Two biased qubits with Heisenberg exchange, and one mode with transverse coupling

With Pauli matrices X, Y, Z and an untruncated oscillator a, in units of a's quantum,
H = 0.1(X₁ + X₂) + Z₁ + Z₂ + 0.5(X₁X₂ + Y₁Y₂ + Z₁Z₂) + a†a + 0.6X₁(a + a†).
Bound the ground energy E from below, by sums of squares and by constraints on the ground state's moments.

Bounds are rounded outwards (lower ones down, upper ones up). Gaps and percentages come from the printed numbers.

H is real. A Ritz state with up to 8 quanta gives E ≤ −1.77442276, which is S ≈ 0.264 below the uncoupled level at −1.510. Dropping the square A†A with A = 0.6X₁ + a leaves −0.36 + 0.1(X₁ + X₂) + Z₁ + Z₂ + 0.5(X₁X₂ + Y₁Y₂ + Z₁Z₂), so E ≥ −1.8700, a gap of 0.36 S.

Any other squares A†A may be dropped too, if what remains acts on the qubits alone. Letting A combine a, a† and qubit operators of the same symmetry gives −1.7811, closing 93% of that gap. Further terms in A, the best pair first, with the runners-up in brackets:
Z₁a and Z₁a†: −1.7764, 98% closed (in their place, the pair with Z₁Z₂a would reach about −1.7766 and that with X₁X₂a −1.7778).
X₁a and X₁a†: −1.77515, 99% closed (in their place, the pair with iY₁a would reach about −1.77515 and that with X₁Z₂a −1.77530).

Pruned and rounded, such a certificate is H = R + Σ Qᵢⱼvᵢ†vⱼ, with Q positive semidefinite and given by its lower triangle:
v = (1, X₁, iY₁, Z₁X₂, iZ₁Y₂, a, a†, X₁a, Z₁a),
Q = [0.012; 0.043, 0.523; −0.045, −0.248, 0.197; −0.053, −0.2, 0.211, 0.249; 0.052, 0.286, −0.226, −0.244, 0.262; −0.016, 0.528, −0.065, 0.073, 0.075, 0.975; 0.016, 0.072, −0.065, −0.073, 0.075, 0, 0.023; 0, 0, 0, 0, 0, 0, 0, 0.001; 0, 0, 0, 0, 0, 0, 0, 0, 0.001].
Expanding reproduces H's terms with oscillators, here up to adjoints:
X₁a: 0.528 + 0.072 = 0.6
a†a: 0.975 + 0.023 + 0.001 + 0.001 = 1
a: −0.016 + 0.016 = 0
iY₁a: 0.065 − 0.065 = 0
Z₁X₂a: 0.073 − 0.073 = 0
iZ₁Y₂a: −0.075 + 0.075 = 0
What remains is R = −1.266 + 0.014X₁ + 0.504Z₁ + 0.1X₂ + 0.512Z₂ + 0.078X₁X₂ − 0.072Y₁Y₂ + 0.106Z₁X₂ + 0.5Z₁Z₂, whose lowest eigenvalue gives E ≥ −1.796. This short version closes 77% of the first gap.

Allowing every A that is linear in the oscillator is the same as minimizing ⟨H⟩ over moments of degree 2 with all ⟨A†A⟩ ≥ 0, and gives −1.77442286. An eigenstate also has ⟨[H, O]⟩ = 0.
A ground state has ⟨O†[H, O]⟩ ≥ 0 as well, since O cannot lower its energy. One case limits the fourth moment:
O = a²: ⟨1.2X₁a†²a + 2a†²a²⟩ ≤ 0.

In the table O runs over the products whose commutator fits the degree, and ⟨Oᵢ†[H, Oⱼ]⟩ is a positive matrix. A row keeps the bound from a subset of its constraints if that came out higher.
constraints | moments | lower bound | gap/S | time
degree 2: squares | 51 | −1.77442286 | 3.8e-7 | 10 ms
and [H, O] | 51 | −1.77442279 | 1.1e-7 | 20 ms
and O†[H, O] | 51 | −1.77442279 | 1.1e-7 | 70 ms
degree 4: squares alone | 125 | −1.77442286 | 3.8e-7 | 40 ms
and O†[H, O] for O = a² | 125 | −1.77442279 | 1.1e-7 | 60 ms
and [H, O] | 125 | −1.77442277 | 3.8e-8 | 70 ms
and O†[H, O] | 125 | −1.77442277* | 3.8e-8 | 0.5 s
*Proved, but the solver was too inaccurate to tell whether these constraints give more.
Squares of degree 4 alone gain nothing, as their quartic terms cannot cancel. The solver's residuals are bounded with the ground state's ‖aᵏψ‖ ≤ 0.6ᵏ, which follows from taking those powers for O. Maximizing ⟨H⟩ under the last row's constraints gives E ≤ −1.7744227 with no trial state.

With ⟨H⟩ held below the Ritz bound, the sixth row encloses these moments of the equal mixture of ground states:
moment | first row's optimum (uncertified) | proved
⟨X₁⟩ | −0.723 | [−0.7230, −0.7228]
⟨Z₁⟩ | −0.526 | [−0.5258, −0.5257]
⟨X₂⟩ | 0.449 | [0.4494, 0.4495]
⟨Z₂⟩ | −0.856 | [−0.8558, −0.8557]
⟨X₁X₂⟩ | −0.302 | [−0.3019, −0.3017]
⟨Y₁Y₂⟩ | −0.206 | [−0.2057, −0.2056]
⟨Z₁Z₂⟩ | 0.388 | [0.3876, 0.3877]
⟨X₁a⟩ | −0.472 | [−0.4722, −0.4721]
⟨a²⟩ | 0.283 | [0.2833, 0.2834]